A two-electron InN quantum dot in a magnetic field

Two electrons move in a continuous plane with ħω₀ = 0.5 meV of parabolic confinement and a perpendicular field of 0.3 T. InN is modelled by one band with m* = 0.07, dielectric constant 15 and |g*| = 1.7, taking 1 hartree = 27211.4 meV and μ_B = 0.057884 meV/T as exact. Is the ground state a singlet or a triplet?

Bounds on ε, on energies and on the fields at which levels change order are rounded outwards (lower ones down, upper ones up). Percentages come from the printed bounds.

In meV, ½ħω_c = 0.057884 × 0.3/0.07 = 0.248074, ħω = √(0.5² + 0.248074²) = 0.558158, and the effective hartree is 27211.4 × 0.07/15² = 8.46577. So the relative motion is p² + r²/4 + λ/r with λ = √(8.46577/0.558158) = 3.89453. If λ/r raises its lowest level of angular momentum m by ε, the energy is 0.558158(2 + m + ε) − 0.248074m, less 1.7 × 0.057884 × 0.3 = 0.029521 for the triplets of odd m. Only m ≥ 0 can win.

In the free state, Bazley gives ε ≥ min(λ/⟨r⟩, 2), and first order ε ≤ λ⟨r⟩/(2m + 1). The tangent 1/r ≥ 3/2a − r²/2a³ leaves an oscillator.
m | ⟨r⟩ | Bazley | a | tangent | first order
0 | √(π/2) | 2.000 | 2.1 | 2.7818 + 1(√0.1589 − 1), so 2.180 | 4.882
1 | (3/2)√(π/2) | 2.000 | 2.4 | 2.4341 + 2(√0.4366 − 1), so 1.755 | 2.441
2 | (15/8)√(π/2) | 1.657 | 2.8 | 2.0864 + 3(√0.6452 − 1), so 1.496 | 1.831

Now let f be that state times n powers of r. Rayleigh–Ritz gives upper bounds, and the inner projection λ/r ≥ λ|g⟩⟨g|r|g⟩⁻¹⟨g|, on the functions g = (free Hamiltonian − energy)f, gives lower ones.
m | at λ = 0 | simple bounds | n = 8
0 | 1.116 | [2.333, 3.842] | [2.67586, 2.67587]
1 | 1.397 | [2.513, 2.760] | [2.55274, 2.55275]
2 | 1.736 | [2.661, 2.759] | [2.67715, 2.67716]
The tangent at a = 3.1 puts m = 3 above 2.754 even with the Zeeman term, and rises by about 0.23 for each further m. So the ground state is the m = 1 triplet, with the m = 0 singlet 0.12311 to 0.12313 meV higher. Of the listed m, the simple bounds would leave m = 0, 1 and 2 open.

The first five m have these energies at other fields, where a higher m may lie lower.
B (T) | ħω | λ | m = 0 | m = 1 | m = 2 | m = 3 | m = 4
0 | √(0.25 + 0²) = 0.5000 | 4.115 | [2.452, 2.453] | [2.585, 2.586] | [2.886, 2.887] | [3.263, 3.264] | [3.679, 3.680]
0.075 | √(0.25 + 0.06202²) = 0.5038 | 4.099 | [2.467, 2.468] | [2.532, 2.533] | [2.781, 2.782] | [3.092, 3.093] | [3.456, 3.457]
0.15 | √(0.25 + 0.12404²) = 0.51516 | 4.054 | [2.511, 2.512] | [2.511, 2.512] | [2.713, 2.714] | [2.964, 2.965] | [3.284, 3.285]
0.45 | √(0.25 + 0.3721²) = 0.6233 | 3.685 | [2.921, 2.922] | [2.683, 2.684] | [2.746, 2.747] | [2.812, 2.813] | [3.012, 3.013]
0.6 | √(0.25 + 0.4961²) = 0.7044 | 3.467 | [3.220, 3.221] | [2.875, 2.876] | [2.890, 2.891] | [2.887, 2.888] | [3.052, 3.053]
0.9 | √(0.25 + 0.7442²) = 0.8966 | 3.073 | [3.907, 3.908] | [3.365, 3.366] | [3.309, 3.310] | [3.197, 3.198] | [3.320, 3.321]

These selected pairs of levels provably change order:
m | n | between (T) | width/upper end | time
0 and 1 | 2 | not resolved | – | –
0 and 1 | 3 | 0.1484 and 0.1516 | 2.1% | 0.21 s
0 and 1 | 4 | 0.14999 and 0.15000 | 0.0067% | 0.17 s
1 and 3 | 8 | 0.61725 and 0.61726 | 0.0016% | 0.25 s
1 and 2 | 8 | 0.65355 and 0.65356 | 0.0015% | 0.26 s